Ground-space overlaps and the gap of a qutrit chain with a matrix-product ground state

On an infinite chain with the states |0⟩, |1⟩, |2⟩, Ω has amplitudes ⋯A(s₁)A(s₂)⋯, where
A(0) = [[1,−2], [−2,−1]]
A(1) = [[1,−1], [−2,1]]
A(2) = [[2,−1], [1,−1]]
In H = Σhᵢ, each h projects 2 adjacent sites on the kernel of their density matrix in Ω. Bound the bulk gap Δ.

All bounds are rounded outwards (lower ones down, upper ones up). Percentages come from the printed bounds.

The entries of A(s₁)A(s₂) give the 2-site states that occur in Ω:
(1,1): 5|00⟩ + 5|01⟩ + 3|10⟩ + 3|11⟩ + |12⟩ + 4|20⟩ + 4|21⟩ + 3|22⟩
(1,2): −3|01⟩ + |02⟩ − |10⟩ − 2|11⟩ − 3|20⟩ − 3|21⟩ − |22⟩
(2,1): −5|02⟩ − 4|10⟩ − 4|11⟩ − 3|12⟩ + 3|20⟩ + 3|21⟩ + |22⟩
(2,2): 5|00⟩ + |01⟩ + 3|02⟩ + 3|10⟩ + 3|11⟩ + |12⟩ − |20⟩ − 2|21⟩
They span 4 of 9 dimensions. Products of length 2 span all 2×2 matrices and 3 sites have exactly 4 zero-energy states. So on any longer stretch those differ only by their end indices, and Ω is the infinite chain's only one.

Lower bounds. Let εₘ be the least nonzero level of m consecutive terms with open ends. Terms more than 1 apart commute, so their products are ≥ 0, and ‖h‖ ≤ 1. Squaring the block and adding its translates, as Knabe did, then gives Δ ≥ (mεₘ − 1)/(m − 1), which no length below makes positive. A semidefinite program also looks for a γ for which H² − γH splits into positive m-term pieces and positive distant products, so Δ ≥ γ.
m | largest matrix | εₘ ≥ | unknowns in the program | γ | seconds
2 | 27 | 0.1678 | 15 | fails (≈ −0.53) | 0.01
3 | 81 | 0.1001 | 276 | fails (≈ −0.089) | 0.1
4 | 243 | 0.0616 | 3003 | fails (≈ −0.012) | 8
5 | 729 | 0.0472 | – | not run | 0.5

The transfer map E(X) = ΣA(s)XA(s)ᵀ is [[6,−5,−5,6], [−2,−2,5,2], [−2,5,−2,2], [9,−1,−1,3]] on X₁₁,X₁₂,X₂₁,X₂₂. From (x + 7)(x + 5)(x − 5)(x − 12) = 0 its top eigenvalue is λ = 12, with left eigenvector L = [[5,−3], [−3,2]] and right R = diag(1, 1). The next in modulus is −7, so the correlation length is 1.86.

Inner products of n-site ground states are entries of Eⁿ:
E²: [[110,−51,−51,34], [0,37,−12,0], [0,−12,37,0], [85,−51,−51,59]]
E³: [[1170,−737,−737,558], [−50,−134,209,50], [−50,209,−134,50], [1245,−637,−637,483]]
E⁴: [[14990,−8619,−8619,5746], [0,1513,−888,0], [0,−888,1513,0], [14365,−8619,−8619,6371]]
They fix δ = ‖G_XY G_YZ − G_XYZ‖, where G projects on the zero-energy states of adjacent stretches X, Y, Z. Following Fannes, Nachtergaele and Werner, cover the chain by blocks XY of m terms, s = |X| = |Z| sites apart. Each is at least εₘ(1 − G), and those projectors add up to an operator with gap at least 1 − 2δ. Averaging over the s placements gives Δ ≥ (s/m)εₘ(1 − 2δ):
2+1+2 sites: δ ≤ 0.856, no bound
2+2+2 sites: δ ≤ 0.66, no bound
3+2+3 sites: δ ≤ 0.661, no bound
3+3+3 sites: δ ≤ 0.468, Δ ≥ (3/5)·0.0472·0.064 ≥ 0.00181
Nachtergaele's martingale method instead sorts an excitation by the leftmost site Z at which it leaves the ground space. If YZ has n sites and m terms, X is infinite and δ√n < 1, then Δ ≥ εₘ(1 − δ√n)²/m:
∞+2+1 sites: δ ≤ 0.574, δ√3 ≤ 0.995, Δ ≥ 0.1678·0.005²/2 ≥ 0.00000209
∞+3+1 sites: δ ≤ 0.387, δ√4 ≤ 0.774, Δ ≥ 0.1001·0.226²/3 ≥ 0.00170
∞+4+1 sites: δ ≤ 0.251, δ√5 ≤ 0.562, Δ ≥ 0.0616·0.438²/4 ≥ 0.00295
∞+5+1 sites: δ ≤ 0.16, δ√6 ≤ 0.392, Δ ≥ 0.0472·0.608²/5 ≥ 0.00348

One site has density matrix [[35,36,18], [36,38,18], [18,18,11]]/84. A single mode Σₓe^(ikx)(Oₓ − ⟨O⟩)Ω is orthogonal to Ω, so Δ is at most its energy f/S, where f and S are the Fourier sums over all x of ⟨O₀†HOₓ⟩ and of the connected Cₓ = ⟨O₀†Oₓ⟩. Cₓ and S come from unrounded values:
O | ⟨O⟩ | C₀, C₁, C₂ | f | k | S | Δ ≤
|0⟩⟨0| | 5/12 | 35/144, 0, 0 | 0.3212 − 0.1649 cos k | 0 | 35/144 | 0.644
|0⟩⟨1| | 3/7 | 79/294, 1/1176, 0.00275 | 0.3486 − 0.1733 cos k | 0 | 0.2763 | 0.635
|0⟩⟨2| | 3/14 | 25/294, −17/2352, 0.00658 | 0.1011 − 0.03848 cos k | 0 | 0.07891 | 0.794
|1⟩⟨0| | 3/7 | 137/588, 1/1176, 0.00275 | 0.225 − 0.0727 cos k | 0 | 0.241 | 0.632
|1⟩⟨1| | 19/42 | 437/1764, 13/784, −47/9408 | 0.2357 − 0.07308 cos k | 0 | 0.2758 | 0.590
|1⟩⟨2| | 3/14 | 25/294, −43/3528, 0.0125 | 0.07885 − 0.01991 cos k | π | 0.1684 | 0.587
|2⟩⟨0| | 3/14 | 109/294, −17/2352, 0.00658 | 0.223 + 0.0753 cos k | π | 0.421 | 0.351
|2⟩⟨1| | 3/14 | 239/588, −43/3528, 0.0125 | 0.2405 + 0.08895 cos k | π | 0.4898 | 0.310
|2⟩⟨2| | 11/84 | 803/7056, 13/784, −47/9408 | 0.0719 + 0.0309 cos k | 2π/3 | 0.108 | 0.523
Optimizing a plane wave of one tensor that replaces the A's on 1, 2, 3, 4, 5 sites (8, 24, 72, 216, 648 parameters, 3 s) gives Δ ≤ 0.0270, 0.0264, 0.0260, 0.0258, 0.0257 at k = π.

So 0.00348 ≤ Δ ≤ 0.0257, a width of 86% of the upper bound. Overlapping blocks reach 7.0% of the upper bound, and the martingale method 14%.